Klein–Gordon levels of a spinless particle in the Pöschl–Teller well, from both sides

In the continuum in three dimensions (ħ = c = 1, unit mass), (E − V)²ψ = (1 − ∇²)ψ with V = −0.4 sech²(0.25r). Bound the lowest positive E for ℓ = 0 and ℓ = 1. Errors are relative to the binding energy 1 − E.

Bounds are rounded outwards (lower ones down, upper ones up). Errors come from the printed numbers.

In each sector, and for any φ(r), completing a square gives 1 − ∇² ≥ M = 1 + φ′ + (2ℓ + 2)φ/r − φ². A solution needs (E − V)² ≥ M somewhere, and V ≤ 0, so E ≥ inf L with L = V + √M. From above, a trial energy E < 1 is at or above the level once ⟨(E − V)²⟩ ≥ 1 + ⟨p²⟩ in some state, so any reduced radial function u gives E ≤ ⟨V⟩ + √(1 + ⟨p²⟩ − ⟨V²⟩ + ⟨V⟩²). From a simple start, and with coefficients from convex optimization, each step adds the term that does best and can be rounded and proved in interval arithmetic, with near ties going to the shorter formula. A few of the others, picked by rank, are compared with it, using unrounded and uncertified optima. The tables give L at a few radii, the lower bound's error, and the time to round and prove it. Errors are measured from the middle of a validated node count's interval.

Take ℓ = 0.
1. With φ = 0.4, M = 0.8/r + 0.84 and L ≥ 0.797, tightest at r ≈ 2.2.
2. Adding r/(25 + r²) removes 82% of the error. That gain would be 87% as large with r e^(−0.2r) and 28% with r/√(1 + r²). The constant drops out. With φ = 5r/(25 + r²), M = 1 + 15/(25 + r²) − 35r²/(25 + r²)² and L ≥ 0.8424, tightest at r ≈ 3.0.
3. Adding r/(100 + r²) removes 97% of the error. That gain would be 94% as large with r/√(25 + r²) and 1.3% with r e^(−2r). With φ = 3.07r/(25 + r²) + 6.747r/(100 + r²), M = 1 + 9.21/(25 + r²) + 20.241/(100 + r²) − 15.5649r²/(25 + r²)² − 41.42658r²/((100 + r²)(25 + r²)) − 59.016009r²/(100 + r²)² and L ≥ 0.85215, tightest at r ≈ 2.4 and 6.0.
4. Adding r/√(4 + r²) removes 52% of the error. That gain would be 91% as large with r/(4 + r²) and under 1% with a constant. With φ = 3.17r/(25 + r²) + 6.67r/(100 + r²) − 0.00815r/√(4 + r²), φ′ + 2φ/r = 3.17(75 + r²)/(25 + r²)² + 6.67(300 + r²)/(100 + r²)² − 0.0163(6 + r²)/(4 + r²)^(3/2) and L ≥ 0.85229, tightest at r ≈ 0, 2.5 and 5.4.
A node count gives 0.8524184 < E < 0.8524185.
step | L(0.6) | L(1.6) | L(2.8) | L(4.4) | L(7) | error | time
1 | 1.083 | 0.815 | 0.807 | 0.867 | 0.931 | 38% | 30 ms
2 | 0.8626 | 0.8520 | 0.8426 | 0.8532 | 0.8976 | 6.8% | 50 ms
3 | 0.85312 | 0.85240 | 0.85222 | 0.85251 | 0.85262 | 0.18% | 0.1 s
4 | 0.85237 | 0.85238 | 0.85231 | 0.85240 | 0.85326 | 0.087% | 0.2 s
u = r e^(−0.43r) has ⟨p²⟩ = 0.1849, ⟨V⟩ ≈ −0.22176 and ⟨V²⟩ ≈ 0.06069, so the root is about 1.08323 and E ≤ 0.8615 (6.2%). u = r e^(−0.75√(r² + 16)) has ⟨p²⟩ ≈ 0.1991695, ⟨V⟩ ≈ −0.2388701 and ⟨V²⟩ ≈ 0.0652136, so the root is about 1.0913363 and E ≤ 0.852467 (0.033%). The Schrödinger level, near 0.86054 with its rest mass, is too high by about 5.5%.

Take ℓ = 1.
1. With φ = 0.37, M = 1.48/r + 0.8631 and L ≥ 0.9256, tightest at r ≈ 2.9 and ∞.
2. Adding r/(25 + r²) removes 83% of the error. That gain would be 99% as large with r e^(−0.2r). The constant drops out. With φ = 4.8r/(25 + r²), M = 1 + 24/(25 + r²) − 32.64r²/(25 + r²)² and L ≥ 0.9607, tightest at r ≈ 4.3.
3. Adding r/(100 + r²) removes 91% of the error. That gain would be 91% as large with r e^(−0.1r). With φ = 3.64r/(25 + r²) + 3.31r/(100 + r²), M = 1 + 18.2/(25 + r²) + 16.55/(100 + r²) − 20.5296r²/(25 + r²)² − 24.0968r²/((100 + r²)(25 + r²)) − 17.5761r²/(100 + r²)² and L ≥ 0.96739, tightest at r ≈ 3.7 and 9.6.
A node count gives 0.968073 < E < 0.968074.
step | L(1) | L(2.9) | L(4.7) | L(7.3) | L(10) | error | time
1 | 1.1547 | 0.9257 | 0.9582 | 0.9929 | 0.9949 | 133% | 20 ms
2 | 0.9932 | 0.9672 | 0.9612 | 0.9718 | 0.9809 | 23% | 50 ms
3 | 0.97403 | 0.96793 | 0.96777 | 0.96801 | 0.96744 | 2.1% | 0.1 s
u = r² e^(−0.45r) has ⟨p²⟩ = 81/400 = 0.2025, ⟨V⟩ ≈ −0.12306 and ⟨V²⟩ ≈ 0.02353, so the root is about 1.09276 and E ≤ 0.9697 (5.1%). u = r² e^(−0.537√(r² + 6.25)) has ⟨p²⟩ ≈ 0.217806, ⟨V⟩ ≈ −0.131791 and ⟨V²⟩ ≈ 0.024980, so the root is about 1.100089 and E ≤ 0.96830 (0.71%).

Without the node counts, the best bounds above put the step from one of these levels to the next between 0.1149 and 0.1161.